Weighted cluster bounds for the site-dependent Hubbard model on the sawtooth chain at n = 1/2

Spin-½ electrons move on an infinite one-dimensional lattice with sites A and B in each cell. Each cell's bonds, with the far end's cell offset in brackets, are of two types:
  α (base): A–A(1)
  β (teeth): A–B, B–A(1)
Coordination numbers are 4 for A, and 2 for B.

  H = −Σ_bonds t T_ij + Σ_sites U d_i,

with T_ij = Σ_σ (c†_iσ c_jσ + h.c.), n_i = n_i↑ + n_i↓ and d_i = n_i↑ n_i↓. Here t = 1; U = 12 on A; U = 0 on B. There are n = 1/2 electrons per site, or 1 per cell, and e is the ground-state energy per site. How well do clusters of 2 to 8 sites, and stars, bound e from below?

Bounds are rounded outwards (lower ones down, upper ones up), and levels are rounded down unless marked “about”. Unless stated otherwise, gaps and percentages come from the printed numbers.

Single bonds. Sharing each site's terms equally among its bonds writes H − μ Σ n_i, with μ = −1.5, as a sum of two-site operators h.
  α, 1 per cell (1 = A, 2 = A): h = −T_12 + 3(d_1 + d_2) + 0.375(n_1 + n_2). Its covalent and even ionic singlets form [[0.75, −2], [−2, 3.75]]. With N = 0 to 4 electrons the lowest levels are 0, −0.625, −0.25, 3.125 and 7.5.
  β, 2 per cell (1 = A, 2 = B): h = −T_12 + 3 d_1 + 0.375 n_1 + 0.75 n_2. Its covalent and two ionic singlets form [[1.125, −√2, −√2], [−√2, 3.75, 0], [−√2, 0, 1.5]]. The levels are 0, 0.5625 − 0.0625√265 ≥ −0.4550, −0.4058, 3.1875 − 0.0625√697 ≥ 1.5374 and 5.25.
A cell has ⟨Σ n_i⟩ = 1, so e ≥ [−0.625 + 2 × (−0.455) − 1.5]/2 = −1.5175.

Stars. Give each site its own terms, with μ = −0.6, and half of each of its bonds. Its neighbours then enter through a single orbital 2, with hopping ½√(Σt²).
  A: Σt² = 4 × 1², so h = −T_12 + 12 d_1 + 0.6 n_1, with lowest levels 0, 0.3 − 0.1√109 ≥ −0.7441, −1.2024, 0.5211 and 13.2 for N = 0 to 4.
  B: Σt² = 2 × 1², so h = −√0.5 T_12 + 0.6 n_1, with lowest levels 0, 0.3 − 0.1√59 ≥ −0.4682, 0.6 − 0.2√59 ≥ −0.9363, 0.9 − 0.1√59 ≥ 0.1318 and 1.2 for N = 0 to 4.
So e ≥ [−1.2024 − 0.9363 − 0.6]/2 ≥ −1.3694.

Upper bounds come from trial states. Uncorrelated sites, filled at random so as to minimize just the on-site terms, have energy 0. A Hartree–Fock state in a doubled cell (local spins up to 0.12, hardly any net spin) gives e ≤ −0.9229. Matrix-product states of bond dimension 16, 40 and 100 give e ≤ −1.0527, −1.0566 and −1.0573. A gap is the distance from a lower bound to −1.0573, relative to the energy 1.0573 gained over the uncorrelated sites.

Anderson's clusters. Averaging a ground state over the lattice's symmetries keeps its energy and gives equivalent terms equal means. So if a cluster operator h has the same total coefficient, for each type of term, as one cell of H − μ Σ n_i, then 2e − μ = ⟨h⟩, which is at least the lowest level λ of h over all sectors of particle number and Sᶻ. Each bound has its own best μ, and a cluster's means refer to a mixture of the lowest states of h with the right density. The table gives the lower bound on e when each total is shared equally, and when the shares are optimized. Sites are named by position, so B1 is site B of cell 1.
row | sites | shape | bonds | largest sector | equal weights | optimized | gap | seconds
(a) | A0 B0 A1 | triangle | 1α 2β | 9 | −1.3214 | −1.3214 | 25% | <0.1
(b) | A0 B0 A1 B1 | triangle, one dangling site | 1α 3β | 36 | −1.3546 | −1.2992 | 23% | 0.1
(c) | A0 B0 A1 B1 A2 | two triangles | 2α 4β | 100 | −1.2010 | −1.1553 | 9.3% | 0.1
(d) | A0 B0 A1 B1 A2 B2 | two triangles, one dangling site | 2α 5β | 400 | −1.1681 | −1.1180 | 5.7% | 0.6
(e) | A0 B0 A1 B1 A2 B2 A3 | three triangles | 3α 6β | 1225 | −1.1618 | −1.1011 | 4.1% | 0.9
(f) | A0 B0 A1 B1 A2 B2 A3 B3 | three triangles, one dangling site | 3α 7β | 4900 | −1.1629 | −1.0997 | 4.0% | 26
With equal weights (b) and (f) each lose to some smaller cluster. Optimized, (c) with 5 sites beats every equal-weight row.

Number the sites as listed, from 1. Row (b) has bonds α 13, β 12 23 34. Its optimized weights, at μ = −0.73, round to
  h = −T_13 − T_23 − T_34 + 2.9 d_1 + 9.1 d_3 − 0.08 n_1 + 0.81 n_3 + 0.36 n_2 + 0.37 n_4.
With 0, 1, 2, … electrons the lowest levels are about 0.00, −1.26, −1.868, −1.60, −1.24, −0.87, 0.82, 4.67, 14.92. The proved minimum gives e ≥ [−1.8684 − 0.73]/2 = −1.2992.

Row (c) has bonds α 13 35, β 12 23 34 45. Its optimized weights, at μ = −0.58, round to
  h = −(T_13 + T_35)/2 − 0.31(T_12 + T_45)/2 − 1.69(T_23 + T_34)/2 + 3.36(d_1 + d_5)/2 + 8.64 d_3 − 0.09(n_1 + n_5)/2 + 0.67 n_3 + 0.58(n_2 + n_4)/2.
The levels are about 0.00, −1.08, −1.730, −1.731, −1.57, −1.20, −0.80, 0.58, 2.16, 4.80, 14.32. The proved minimum gives e ≥ [−1.7310 − 0.58]/2 = −1.1555. A separate certificate, not shown, has less rounded coefficients, and its own minimum over all particle numbers gives −1.1553.

Row (d) has bonds α 13 35, β 12 23 34 45 56. Its optimized weights, at μ = −0.78, round to
  h = −0.4 T_13 − 0.6 T_35 + 0.07 T_12 − 0.56 T_23 − 0.57 T_34 − 0.37 T_45 − 0.57 T_56 + 0.57 d_1 + 6.88 d_3 + 4.55 d_5 + 0.03 n_1 + 0.4 n_3 + 0.35 n_5 + 0.1 n_2 + 0.36 n_4 + 0.32 n_6.
The levels are about 0.00, −0.93, −1.457, −1.458, −1.459, −1.419, −1.19, −0.86, −0.36, 0.89, 2.51, 7.60, 15.12. The proved minimum gives e ≥ [−1.4591 − 0.78]/2 ≥ −1.1196. A separate certificate with less rounded coefficients gives −1.1180.

Row (e) has bonds α 13 35 57, β 12 23 34 45 56 67. In its certificate, at μ = −0.86, h is the sum over rows of the coefficient times the average of the operators.
operators | equal share | mean at equal shares (uncertified) | optimized coefficient, rounded
T_ij on α bonds, total −1:
  T_13, T_57 | 2/3 | 0.78 | −0.46
  T_35 | 1/3 | 0.56 | −0.54
T_ij on β bonds, total −2:
  T_12, T_67 | 1/3 | 0.98 | 0
  T_23, T_56 | 1/3 | 0.96 | −1.09
  T_34, T_45 | 1/3 | 0.72 | −0.91
d_i on A, total 12:
  d_1, d_7 | 1/2 | 0.01 | 0.95
  d_3, d_5 | 1/2 | 0.02 | 11.05
n_i on A, total 0.86:
  n_1, n_7 | 1/2 | 0.45 | 0.06
  n_3, n_5 | 1/2 | 0.53 | 0.8
n_i on B, total 0.86:
  n_2, n_6 | 2/3 | 0.59 | 0.5
  n_4 | 1/3 | 0.34 | 0.36
The levels are about 0.00, −0.83, −1.305, −1.343, −1.341, −1.24, −1.10, −0.80, −0.50, −0.03, 0.45, 1.72, 3.22, 8.92, 15.44. The proved minimum gives e ≥ [−1.3430 − 0.86]/2 = −1.1015. A separate certificate with less rounded coefficients gives −1.1011. Equal weights let ⟨T_12⟩ exceed ⟨T_34⟩ by 0.26, and the optimum brings both to about 0.86.

Reweighting (e) gains 0.0607, or 58% of its gap at equal weights. By the unrounded bounds of separate runs, reweighting only T_ij gives 21% of that gain, only n_i gives 19% and only d_i gives 10%. Reweighting all but T_ij gives 27%, all but n_i gives 65% and all but d_i gives 55%.

The gap 0.0438 of (e) splits among the terms of H by the difference of their uncertified means:
term | coefficient per site | mean in the bound | in the best trial state | part of the gap
T_ij on α bonds | −0.5 | 0.6166 | 0.5786 | 0.019
T_ij on β bonds | −1 | 0.8643 | 0.8339 | 0.030
d_i on A | 6 | 0.0119 | 0.0110 | −0.005

Result: −1.0997 ≤ e ≤ −1.0573, a gap of 4.0%. The lower bound comes from row (f), by a separate certificate that is not shown. The best mean-field energy found, −0.9229, is too high by 0.1344 to 0.1768.